Bottom of the lowest band, from local energies, in a body-centred cubic lattice with space group Im3̄m

A particle in the infinite continuum has H = −∇² + V, where

V = −0.8 C₁ − 1.5 C₂
C₁ = cos(x + y) + cos(x − y) + cyclic
C₂ = cos 2x cos 2y cos 2z

Lengths are in units of a/2π and energies of (2πħ/a)²/2m, for a cube of side a. Reciprocal vectors G = (h, j, l) have integer entries with h + j + l even, and |G|² = h² + j² + l². Bound the least energy E₀, which is measured from V's mean. “+ cyclic” adds the two images, under x → y → z → x, of all the terms before it in its sum.

Bounds are rounded outwards (lower ones down, upper ones up). Percentages come from the printed numbers.

Term by term, V ≥ v = −(0.8×6 + 1.5×1) = −6.3. To improve on E₀ ≥ −6.3, write H = (∇ + ∇S)†·(∇ + ∇S) + ε, with S real and periodic. Here ε = V + ∇²S − |∇S|² is the local energy of exp(−S). The first term is nonnegative and annihilates exp(−S), so min ε ≤ E₀ ≤ max ε (Barta).

Build S from C₁ and C₂. Each symmetrized wave C below has −∇²C = tC, so its coefficient in ∇Cᵢ·∇Cⱼ is that in CᵢCⱼ times (tᵢ + tⱼ − t)/2.

wave | t | size at most
C₁ | 2 | 6
C₂ | 12 | 1
C₃ = cos 2x + cos 2y + cos 2z | 4 | 3
C₄ = cos 2x cos y cos z + cyclic | 6 | 3
C₅ = cos(2x + 2y) + cos(2x − 2y) + cyclic | 8 | 6
C₆ = cos 3x cos 2y cos z + cos 3x cos y cos 2z + cyclic | 14 | 6
C₇ = cos 4x + cos 4y + cos 4z | 16 | 3
C₈ = cos 3x cos 3y cos 2z + cyclic | 22 | 3
C₉ = cos(4x + 4y) + cos(4x − 4y) + cyclic | 32 | 6
C₁₀ = cos 4x cos 4y cos 4z | 48 | 1

C₁² = 3 + 2 C₁ + 2 C₃ + 4 C₄ + (1/2) C₅, so |∇C₁|² = 6 + 2 C₁ − 4 C₄ − C₅
C₁C₂ = (1/2) C₄ + (1/2) C₆ + (1/2) C₈, so ∇C₁·∇C₂ = 2 C₄ − 2 C₈
C₂² = 1/8 + (1/8) C₇ + (1/16) C₉ + (1/8) C₁₀, so |∇C₂|² = 3/2 + (1/2) C₇ − (1/4) C₉ − (3/2) C₁₀

For S = s₁C₁ + s₂C₂, ε has mean −6 s₁² − 1.5 s₂², and its terms include C₁ times −0.8 − 2 s₁ − 2 s₁² and C₂ times −1.5 − 12 s₂.

The coefficients −0.4 and −0.125 would make ∇²S cancel V. Tuned for a term-by-term estimate, S = −0.17 C₁ − 0.12 C₂ gives
ε = −0.195 − 0.5178 C₁ − 0.06 C₂ + 0.034 C₄ + 0.0289 C₅ − 0.0072 C₇ + 0.0816 C₈ + 0.0036 C₉ + 0.0216 C₁₀.
The waves add up to at most 3.752 in size, so E₀ ≥ −3.95.

Tuned for the true minimum, S = −0.33 C₁ − 0.065 C₂ gives
ε = −0.6597375 − 0.3578 C₁ − 0.72 C₂ + 0.3498 C₄ + 0.1089 C₅ − 0.0021125 C₇ + 0.0858 C₈ + 0.00105625 C₉ + 0.0063375 C₁₀.
Subdivision proves −1.83 ≤ ε ≤ 1.1 everywhere.

Since min ε is concave in S, it can be maximized numerically, and then proved by subdivision. The listed waves join S in order of their terms' sizes in the last ε above. The shortfall is measured from the upper end of −1.5789 ≤ E₀ ≤ −1.5788, which Ritz's method and a Schur complement give in 746 fully symmetric functions (the ground state is positive, so it has that symmetry).

waves in S | rounded coefficients of C₁, C₂ | E₀ ≥ | relative shortfall | time
C₁ and C₂ | −0.33, −0.065 | −1.82 | 15% | 2.4 s
+ C₄, C₅ | −0.39, −0.086 | −1.73 | 9.6% | 1.5 s
+ C₇, C₈, C₉ | −0.42, −0.13 | −1.639 | 3.8% | 0.6 s
+ C₃, C₆, C₁₀ | −0.44, −0.12 | −1.620 | 2.6% | 0.7 s
+ 10 more from the previous row's ε | −0.48, −0.15 | −1.593 | 0.90% | 0.97 s

The dual of the first row minimizes the energy over densities subject only to the uncertainty relation ⟨−∇²⟩ ≥ ⟨C₁⟩²/⟨6 + 2 C₁ − 4 C₄ − C₅⟩ and those for other mixtures of C₁ and C₂. These means are uncertified:

mean of | relaxed density | ground state
C₁ | 3.5 | 3.6
C₂ | 0.14 | 0.10
−∇² | 1.2 | 1.5

Second-order perturbation theory gives −0.8²×3/2 − 1.5²×(1/8)/12 ≈ −0.9834, which is provably too high, by about 38% of |E₀|.